XY triangular-lattice fragment of seven spins with a uniform cavity mode

With Pauli matrices X, Y, Z, and no cut-off on the quanta, whose energy is the unit,
H = h + a†a + gV(a + a†), g = 0.2,
h = X₁ + X₂ + X₃ + X₄ + X₅ + X₆ + X₇ + X₁X₂ + Y₁Y₂ + X₂X₃ + Y₂Y₃ + X₃X₄ + Y₃Y₄ + X₃X₅ + Y₃Y₅ + X₄X₅ + Y₄Y₅ + X₅X₆ + Y₅Y₆ + X₆X₇ + Y₆Y₇,
V = Z₁ + Z₂ + Z₃ + Z₄ + Z₅ + Z₆ + Z₇.
Enclose the lowest energy E.

Bounds are rounded outwards (lower ones down, upper ones up). Gaps come from the printed numbers.

h has the lowest level −8.3886. With |A|² = A†A, dropping |a + gV|² leaves h − 0.04V² ≥ −8.527, where
V² = 7 + 2(Z₁Z₂ + Z₁Z₃ + Z₁Z₄ + Z₁Z₅ + Z₁Z₆ + Z₁Z₇ + Z₂Z₃ + Z₂Z₄ + Z₂Z₅ + Z₂Z₆ + Z₂Z₇ + Z₃Z₄ + Z₃Z₅ + Z₃Z₆ + Z₃Z₇ + Z₄Z₅ + Z₄Z₆ + Z₄Z₇ + Z₅Z₆ + Z₅Z₇ + Z₆Z₇).
The bound ignores the commutators
C = [h, V] = −2i(Y₁ + Y₂ + Y₃ + Y₄ + Y₅ + Y₆ + Y₇),
D = [V, C] = −4(X₁ + X₂ + X₃ + X₄ + X₅ + X₆ + X₇),
C†C = 28 + 8(Y₁Y₂ + Y₁Y₃ + Y₁Y₄ + Y₁Y₅ + Y₁Y₆ + Y₁Y₇ + Y₂Y₃ + Y₂Y₄ + Y₂Y₅ + Y₂Y₆ + Y₂Y₇ + Y₃Y₄ + Y₃Y₅ + Y₃Y₆ + Y₃Y₇ + Y₄Y₅ + Y₄Y₆ + Y₄Y₇ + Y₅Y₆ + Y₅Y₇ + Y₆Y₇).

Eigenstates have ⟨[H, Va]⟩ = ⟨(C − V)a − gV²⟩ = 0. Adding cg times this and its adjoint turns the square into |a + g(1 − c)V − gcC|², and leaves h − g²[(1 + c²)V² − c(1 − c)D + c²C†C]. Its lowest level, a lower bound on E for any c, is at least −8.483 at c = 0.15, −8.478 at 0.2, −8.477 at 0.25, −8.481 at 0.3 and −8.502 at 0.4 (near the best of eleven values tried, 40 ms in all). For c = 0.25 the operator is
h − 0.0425V² + 0.0075D − 0.0025C†C = −0.3675 + 0.97(X₁ + X₂ + X₃ + X₄ + X₅ + X₆ + X₇) + X₁X₂ + X₂X₃ + X₃X₄ + X₃X₅ + X₄X₅ + X₅X₆ + X₆X₇ + 0.98(Y₁Y₂ + Y₂Y₃ + Y₃Y₄ + Y₃Y₅ + Y₄Y₅ + Y₅Y₆ + Y₆Y₇) − 0.085(Z₁Z₂ + Z₁Z₃ + Z₁Z₄ + Z₁Z₅ + Z₁Z₆ + Z₁Z₇ + Z₂Z₃ + Z₂Z₄ + Z₂Z₅ + Z₂Z₆ + Z₂Z₇ + Z₃Z₄ + Z₃Z₅ + Z₃Z₆ + Z₃Z₇ + Z₄Z₅ + Z₄Z₆ + Z₄Z₇ + Z₅Z₆ + Z₅Z₇ + Z₆Z₇) − 0.02(Y₁Y₃ + Y₁Y₄ + Y₁Y₅ + Y₁Y₆ + Y₁Y₇ + Y₂Y₄ + Y₂Y₅ + Y₂Y₆ + Y₂Y₇ + Y₃Y₆ + Y₃Y₇ + Y₄Y₆ + Y₄Y₇ + Y₅Y₇).

The adiabatic bound works with the coordinate q = (a + a†)/2 instead. The zero-point energy of an oscillator of frequency κ gives a†a ≥ (1 − κ²)q² − (1 − κ)/2, and what is left can be minimized at each q. The lowest level of h + 0.4qV is concave in q, so it lies above its chords, and its slope is at most 2.8 in size. At q = 0, ±0.2, …, ±1.6 it is at least −8.389, −8.394, −8.434, −8.528, −8.648, −8.789, −8.946, −9.114, −9.293. With κ = 0.65 the worst piece is −8.389 − 0.025q + 0.5775q² − 0.175, at q ≈ 0.022, so E ≥ −8.565. A finer and wider grid gives −8.514 at κ = 0.75, and a coherent state at q = 0 gives E ≤ −8.388.

Ritz gives −8.4238 with 1 quantum, −8.43119 with 2 and −8.4319158 with 4. From below, E ≥ x if every 128×128 pivot Fₙ = h + n − x − (n + 1)g²VFₙ₊₁⁻¹V is positive, where a completed square shows Fₙ ≥ n/2 for large n. With that and Ritz at 19 quanta, E is in [−8.4319186, −8.4319185] (0.3 s). Relative to the shift from h's level (≈ 0.0433) the gaps are 220% (square), 104% (commutator) and 190% (adiabatic).

uncertified means | h | V² | D | C†C
lowest level at c = 0 | −8.34 | 4.59 | 10.71 | 7.58
at c = 0.25 | −8.34 | 4.62 | 10.67 | 7.55
Ritz state, with ⟨a†a⟩ ≈ 0.046 | −8.30 | 4.52 | 10.56 | 8.63

As g varies, with the lower bounds on the left:
g | square | commutator (c) | adiabatic (κ) | E | coherent state
0.05 | −8.392 | −8.391 (0.2) | −8.397 (0.985) | [−8.390, −8.389] | −8.388
0.1 | −8.400 | −8.396 (0.2) | −8.419 (0.94) | [−8.393, −8.392] | −8.388
0.15 | −8.448 | −8.420 (0.25) | −8.453 (0.88) | [−8.398, −8.397] | −8.388
0.2 | −8.527 | −8.477 (0.25) | −8.514 (0.75) | [−8.432, −8.431] | −8.388
0.3 | −8.769 | −8.663 (0.25) | −8.713 (0.45) | [−8.561, −8.560] | −8.388
0.4 | −9.153 | −9.004 (0.15) | −9.208 (0.05) | [−8.819, −8.818] | −8.713